Heat-bath dynamics of the Blume–Capel chain

Each site of an infinite chain has a spin +, 0 or −. A configuration's weight has a factor 4 for each bond ++ or −−, 1/4 for each bond +− or −+ and 2 for each spin +. At rate 1 each site is redrawn given all the others. Bound the generator's gap Δ in equilibrium.

All bounds are rounded outwards (lower ones down, upper ones up). The percentage width comes from the printed bounds.

Minus the generator is H = Σhᵢ, with projectors hᵢ = 1 − (conditional average over site i). In each context, with a dot for that site, the odds of +:0:− are
512:16:1 in +·+
32:4:1 in +·0 0·+
2:1:1 in +·− 0·0 −·+
1:2:8 in 0·− −·0
1:8:128 in −·−

Path coupling gives Δ ≥ κ if a one-site difference between two copies always heals faster, by κ, than it spreads. The difference heals at rate 1, and spreads at the total variation by which it shifts a neighbour's law. When the site beyond is +, 0, −, that is:
difference | either side | worst total
+/0 | 2016/19573, 27/74, 21/44 | 21/22
+/− | 495/1058, 315/407, 375/548 | 630/407
0/− | 27/74, 21/44, 312/1507 | 21/22
So κ = 1 − 630/407 = −223/407, which fails.

On 2 free sites (in parentheses) between fixed ones, the slowest blocks of H are
+(++,+0,+−,0+,00,0−,−+,−0,−−)− (and 1 more with this spectrum): eigenvalues 0, 0.488, 0.951, 1.05, 1.51, …
0(++,+0,+−,0+,00,0−,−+,−0,−−)0: [[440,−176,−44,−176,0,0,−44,0,0], [−1408,2266,−44,0,−407,0,0,−407,0], [−1408,−176,3064,0,0,−296,0,0,−1184], [−1408,0,0,2266,−407,−407,−44,0,0], [0,−814,0,−814,2442,−407,0,−407,0], [0,0,−148,−814,−407,2553,0,0,−1184], [−1408,0,0,−176,0,0,3064,−296,−1184], [0,−814,0,0,−407,0,−148,2553,−1184], [0,0,−148,0,0,−296,−148,−296,888]]/1628, characteristic polynomial x(x − 2)⁴(1628x² − 1885x + 392)(1628x² − 4627x + 3134), eigenvalues 0, 0.272, 0.886, 1.11, 1.73, …
0(++,+0,+−,0+,00,0−,−+,−0,−−)− (and 1 more with this spectrum): eigenvalues 0, 0.326, 0.910, 1.09, 1.67, …
−(++,+0,+−,0+,00,0−,−+,−0,−−)−: characteristic polynomial x(x − 2)⁴(3014x² − 4171x + 1292)(3014x² − 7885x + 5006), eigenvalues 0, 0.468, 0.916, 1.08, 1.53, …

The transfer matrix on +, 0, − is [[32,4,1], [8,4,4], [2,4,16]]/4. From 8x³ − 104x² + 327x − 135 = 0 its top eigenvalue is 8.343, with left vector (1, 0.1487, 0.09179) and right (1, 0.2974, 0.1836). Unrounded, these give P(++) = 0.904, P(+0) = 0.0336, P(+−) = 0.00518, P(0+) = 0.0336, P(00) = 0.00499, P(0−) = 0.00308, P(−+) = 0.00518, P(−0) = 0.00308, P(−−) = 0.00761, which add up to 1 before rounding.

Upper bounds. A test function Σₓe^(ikx)uₓ gives Δ ≤ f/S, its Dirichlet form over its variance, per site. Below, [w] is 1 where the string w occurs and 0 elsewhere. For u = [−] at k = 0, f sums probability × rate × |change|² over one direction of each move that contributes: +(−→+)+ 0.001692 × 512/529 × 1; +(−→+)0 0.001006 × 32/37 × 1; +(−→+)− 0.002486 × 1/2 × 1; +(−→0)+ 0.001692 × 16/529 × 1; +(−→0)0 0.001006 × 4/37 × 1; +(−→0)− 0.002486 × 1/4 × 1; 0(−→+)+ 0.001006 × 32/37 × 1; 0(−→+)0 0.0005986 × 1/2 × 1; 0(−→+)− 0.001478 × 1/11 × 1; 0(−→0)+ 0.001006 × 4/37 × 1; 0(−→0)0 0.0005986 × 1/4 × 1; 0(−→0)− 0.001478 × 2/11 × 1; −(−→+)+ 0.002486 × 1/2 × 1; −(−→+)0 0.001478 × 1/11 × 1; −(−→+)− 0.003651 × 1/137 × 1; −(−→0)+ 0.002486 × 1/4 × 1; −(−→0)0 0.001478 × 2/11 × 1; −(−→0)− 0.003651 × 8/137 × 1. S is the Fourier sum of the covariances at all distances, and both come from unrounded values. The best few distinct bounds from each length of string, with k the best multiple of π/2 or π/3 for each u:
u | mean | covariance at distance 0, 1, … | k | S | f | Δ ≤
spin | 0.927 | 0.0998, 0.0424, 0.0208 | 0 | 0.2675 | 0.06427 | 0.241
[+] | 0.942 | 0.0542, 0.0155, 0.00705 | 0 | 0.1132 | 0.04248 | 0.376
[−] | 0.0159 | 0.0156, 0.00736, 0.00365 | 0 | 0.0450 | 0.00887 | 0.198
[+] − [0] | 0.901 | 0.173, 0.0301, 0.0118 | 0 | 0.279 | 0.153 | 0.549
[++] | 0.904 | 0.0870, 0.0499, 0.0142 | 0 | 0.241 | 0.125 | 0.519
[−−] | 0.00761 | 0.00756, 0.00359, 0.00169 | 0 | 0.0215 | 0.00549 | 0.256
[+++] | 0.866 | 0.116, 0.0800, 0.0458 | 0 | 0.417 | 0.252 | 0.605
[−−−] | 0.00365 | 0.00364, 0.00174, 0.000826 | 0 | 0.0103 | 0.00321 | 0.312
Optimizing u on 2, 3, 4, 5 sites (6, 18, 54, 162 parameters, 0.2 s) gives Δ ≤ 0.172, 0.155, 0.147, 0.143 at k = 0.

Lower bounds. Let εₘ be the least nonzero level of m consecutive terms with the worst fixed boundary. Terms more than 1 apart commute, so their products are ≥ 0, and ‖h‖ ≤ 1. Squaring the block and adding its translates, as Knabe did, then gives Δ ≥ (mεₘ − 1)/(m − 1), which no length below makes positive. More flexibly, a semidefinite program makes Σᵢⱼhᵢhⱼ/(m − |i − j|) − γΣhᵢ/m + Y⊗1 − 1⊗Y ≥ 0 on the block, where Y acts on the excited states of m − 1 terms, within each class of strings that they connect. Over all translates Y cancels and only distant products are missing, so H² ≥ γH and Δ ≥ γ.
m | largest matrix | εₘ ≥ | that boundary | unknowns in Y | γ | seconds
2 | 9 | 0.2717 | 0…0 | 27 | fails (≈ −0.10) | 0.02
3 | 27 | 0.1523 | 0…0 | 324 | fails (≈ −0.012) | 0.1
4 | 81 | 0.1070 | 0…− | 3159 | 0.0179 | 11
5 | 243 | 0.0795 | −…− | – | not run | 0.3

What mattered at m = 4. Each version of that inequality is limited by a worst block state (uncertified), whose products at distance 0, 1, … add up to about the best γ, in units of its energy. With Y = 0 it has 15, 35, 35, 15% of its energy on successive terms (averaged over degenerate states), whereas Y forces equal shares.
version | % of its energy in the leading contexts | products by distance | γ
Y = 0 | +·−: 20, −·+: 20, 0·−: 14, −·0: 14, the rest: 32 | 1.000, −1.206, 0.026, 0.002 | none
no products beyond distance 1 | +·−: 21, −·+: 21, −·−: 15, 0·−: 13, the rest: 30 | 1.000, −1.065 | none
full | +·−: 24, −·+: 24, −·−: 13, 0·−: 11, the rest: 28 | 1.0000, −1.0292, 0.0345, 0.0127 | 0.0179

So 0.0179 ≤ Δ ≤ 0.143, a width of 87% of the upper bound.